Zero-point isotope shift between ¹¹⁵In¹⁶O and ¹¹⁵In¹⁸O

The ²Σ⁺ state of ¹¹⁵In¹⁶O, not rotating and with electron spin ignored, is modelled in cm⁻¹ on the whole line by

H = −3.47 d²/dx² + V, V = 26100y² − 2600y³ + 3300y⁴ − 500y⁵, y = 1 − e⁻ˣ < 1.

Here x = 1.7(r − 1.928) for a bond length r in Å, and the reduced mass 14.04 u gives the kinetic coefficient K = 3.47. V was fitted to CCSD(T)/def2-TZVPP energies from 1.72 to 2.34 Å (rms error 7 cm⁻¹ about its unrounded minimum) and made to keep a single well outside that range; the rounded numbers define H.

For ¹¹⁵In¹⁸O (reduced mass 15.562 u) V is the same and K = 3.1306. With E(K) the lowest eigenvalue, bound Δ = E(3.47) − E(3.1306), and the rms spread of r in ¹¹⁵In¹⁶O. All claims are about this model, not about experiment.

Bounds, including derived ones and any figure marked "at least", are rounded outwards (lower ones down, upper ones up). Percentages of Δ come from the printed bounds, and ⟨V⟩ is the printed upper bound less the kinetic energy.

Sturm's theorem gives V ≥ 25570(y − 0.00016)² − 0.04, a Morse curve, so at each K used below

E(K) ≥ 0.99984√(25570K) − K/4 − 0.04.

This is 296.91 for ¹¹⁵In¹⁶O and 282.06 for ¹¹⁵In¹⁸O. The state exp(−px − be⁻ˣ) has kinetic energy Kp/2. For ¹¹⁵In¹⁶O, p = 86.42 and b = 87 give 149.9387 and ⟨V⟩ ≈ 150.3589, so E ≤ 300.2976, with energy variance 9.043. For ¹¹⁵In¹⁸O, p = 90.92 and b = 91.5 give 142.3171 and ⟨V⟩ ≈ 142.9475, so E ≤ 285.2646, with energy variance 7.784. From V ≥ 25600(y − 0.0005)² − 1, the next levels are at least 884.8 and 840.8. Temple's inequality subtracts 9.043/584.50 and 7.784/555.54, leaving the lower bounds 300.2820 and 285.2504.

Subtracting gives 11.6 ≤ Δ ≤ 18.3 with the Morse bound. But H is linear in K, so E(K) is concave, and the slope Δ/0.3394 lies between those of chords reaching a distance h further out on either side, to fictitious masses. Errors in E are then multiplied by 0.3394/h, while curvature costs more as h grows. With h = 0.5, the Morse formula gives E(3.97) ≥ 317.52 and E(2.6306) ≥ 258.61, so

(317.52 − 300.2976)/0.5 ≤ Δ/0.3394 ≤ (285.2646 − 258.61)/0.5, or 11.6 ≤ Δ ≤ 18.1.

The table repeats this with three grades of bound on E, each also calculated at the fictitious masses. The last multiplies the trial state by a sextic in y (5 ms per mass), which gives [300.2927289, 300.2927290] and [285.2602344, 285.2602345] for the two real ones.

Δ from | Morse | Temple | Temple, 7 functions
subtraction | [11.6, 18.3] | [15.017, 15.048] | [15.0324944, 15.0324946]
h = 2 | [12.2, 19.7] | [12.9, 19.3] | [12.9, 19.3]
h = 0.5 | [11.6, 18.1] | [14.1, 16.2] | [14.1, 16.2]
h = 0.1 | [2, 27] | [14.4, 15.7] | [14.5, 15.6]
h = 0.03 | [−24, 52] | [14.4, 15.7] | [14.62, 15.47]
h = 0.006 | [−177, 197] | [13.7, 16.3] | [14.64, 15.44]

With the Morse bound, chords at h = 0.5 narrow the width from 45% of Δ to 43%. With Temple's, subtraction (0.21% of Δ) beats the best chords (8.6%, at h = 0.1). With 7 functions, subtraction (1.3×10⁻⁶% of Δ) beats the best chords (5.3%, at h = 0.006). The table's best ends give 15.0324944 ≤ Δ ≤ 15.0324946 cm⁻¹. The harmonic rule √26100·(√3.47 − √3.1306) = 15.0962 is too high by at least 0.063; less the Morse term 0.3394/4 it is 15.0114, too low by at least 0.021.

The slope dE/dK is ⟨−d²/dx²⟩. Chords to K = 3.47 ± 0.003, with 11 functions, put it between 43.1663 and 43.1852, so Heisenberg's inequality gives Var x ≥ 1/(4·43.1852). In the other direction, the sum rule Σₙ(Eₙ − E₀)|x₀ₙ|² = 3.47 gives Var x ≤ 3.47/(E₁ − E₀). From V ≥ 25600(y − 0.0007)² − 1, E₂ ≥ 1466, and Lehmann's method with 10 functions proves E₁ − E₀ ≥ 595.089. Dividing by the scale 1.7 Å⁻¹, the rms spread of r in ¹¹⁵In¹⁶O lies in [4.475, 4.492] pm. A grid solution has 4.484 pm, with 0.70% of the sum rule beyond n = 1 (both uncertified). The harmonic value 4.46641 pm is too low by at least 0.0085 pm.

Gaps and ratios use the printed bounds unless stated. Intermediate decimals and uncertified values are each rounded from full precision.